The one-dimensional exponential model of [B–He]³⁺

Four electrons on a continuous line repel by w(r) = exp(−r/2), in atomic units. Fixed nuclei of charges 5 and 2 at x = −2.5 and 2.5 attract each with v(x) = −5 exp(−|x + 2.5|/2) − 2 exp(−|x − 2.5|/2). E is the lowest singlet, and E′ the lowest triplet. Nuclear repulsion is not included.

Bounds, including those on v and orbital energies, are rounded outwards (lower ones down, upper ones up). Gaps come from the printed numbers.

Cutting the line at ±10 with Neumann conditions can only lower E, and v ≥ −0.122 outside. With one, two, three or four electrons out there, their repulsion dropped and the rest bounded as below, the energy is at least −8.538 − 0.122 = −8.660, −6.944 − 2 × 0.122 = −7.188, −3.840 − 3 × 0.122 = −4.206 or −4 × 0.122 = −0.488. So a lower bound for |x| < 10 holds on the whole line, up to −8.660.

At the nuclei, v(−2.5) = −5 − 2 exp(−2.5) = −5.164 and v(2.5) = −5 exp(−2.5) − 2 = −2.410. Inside the cuts, orbitals 1 to 6 have energies of at least −3.840, −2.409, −1.850, −1.631, −1.174, −0.804. Dropping w gives E ≥ −2 × 3.840 − 2 × 2.409 = −12.498.

A preliminary trial state gives E ≤ −9.77. Bazley's inequality w ≥ P[P(w + c)⁻¹P]⁻¹P − c holds for any projection P and shift c > 0. If P keeps the orbital products with energy under the cutoff −9.77 + 6c, all others stay at or above −9.77, and a finite matrix gives the bound. Projected singly, the pairs in the orbitals (1,1,2,2), even or odd under exchange, would trade means for harmonic means:
pair | number | ⟨w⟩ | 1/⟨1/(w + 0.1)⟩ − 0.1
(1,1) even | 1 | 0.745 | 0.706
(1,2) odd | 3 | 0.574 − 0.079 ≈ 0.495 | 0.450
(1,2) even | 1 | 0.574 + 0.079 ≈ 0.653 | 0.584
(2,2) even | 1 | 0.542 | 0.432
First order is about −12.498 + 0.745 + 3 × 0.495 + 0.653 + 0.542 ≈ −9.073. The cutoff −9.17 keeps 46 singlets and gives −9.813. The best trial state's main configurations in the first eight orbitals have these uncertified weights.
orbitals | energy | in that matrix's lowest state | in the best trial state
(1,1,2,3) | −2 × 3.840 − 2.409 − 1.850 = −11.939 | 0.6483 | 0.6455
(1,1,2,4) | −2 × 3.840 − 2.409 − 1.631 = −11.720 | 0.2401 | 0.2360
(1,1,2,2) | −2 × 3.840 − 2 × 2.409 = −12.498 | 0.0383 | 0.0398
(1,1,2,5) | −2 × 3.840 − 2.409 − 1.174 = −11.263 | 0.0187 | 0.0169
(1,1,3,4) | −2 × 3.840 − 1.850 − 1.631 = −11.161 | 0.0129 | 0.0134
(1,1,3,3) | −2 × 3.840 − 2 × 1.850 = −11.380 | 0.0103 | 0.0120
(1,1,3,6) | −2 × 3.840 − 1.850 − 0.804 = −10.334 | 0.0054 | 0.0062
all others | – | 0.0260 | 0.0302

Rayleigh–Ritz with walls at ±10 gives upper bounds, and gaps are relative to w's effect, 2.72.
c | cutoff | Neumann states | lower | upper | gap | time
0.1 | −9.17 | 46 | −9.813 | −9.773 | 1.5% | 50 ms
0.3 | −7.97 | 124 | −9.790 | −9.775 | 0.55% | 80 ms
0.7 | −5.57 | 618 | −9.7805 | −9.7765 | 0.15% | 0.29 s
1 | −3.77 | 1599 | −9.7789 | −9.7767 | 0.081% | 1.6 s
So −9.7789 ≤ E ≤ −9.7767. Removing electrons in turn (the least spin is lowest, by Lieb–Mattis) leaves [B–He]⁴⁺ in [−8.5366, −8.5354], costing 1.2401 to 1.2435, then [B–He]⁵⁺ in [−6.94298, −6.94294], costing 1.59242 to 1.59366, then [B–He]⁶⁺ in [−3.83935, −3.83934], costing 3.10359 to 3.10364.

The same method encloses the other state.
state | bound without w (inside the cuts) | main orbitals and weight | lower | upper | minus E
lowest triplet | −11.939 | (1,1,2,3), 69% | −9.7612 | −9.7571 | [0.0155, 0.0218]

Moving the two nuclei gives:
distance | nuclear repulsion | that plus E | E′ − E (≥ 0 by Lieb–Mattis)
4 | 10w(4) = 1.3534 | [−8.9555, −8.9517] | [0.1052, 0.1130]
4.5 | 10w(4.5) = 1.0540 | [−8.9541, −8.9501] | [0.0435, 0.0546]
5 | 10w(5) = 0.82085 | [−8.9581, −8.9558] | [0.0155, 0.0218]
5.5 | 10w(5.5) = 0.6393 | [−8.9744, −8.9672] | [0, 0.0137]
6.5 | 10w(6.5) = 0.3877 | [−9.0011, −8.9936] | [0, 0.0081]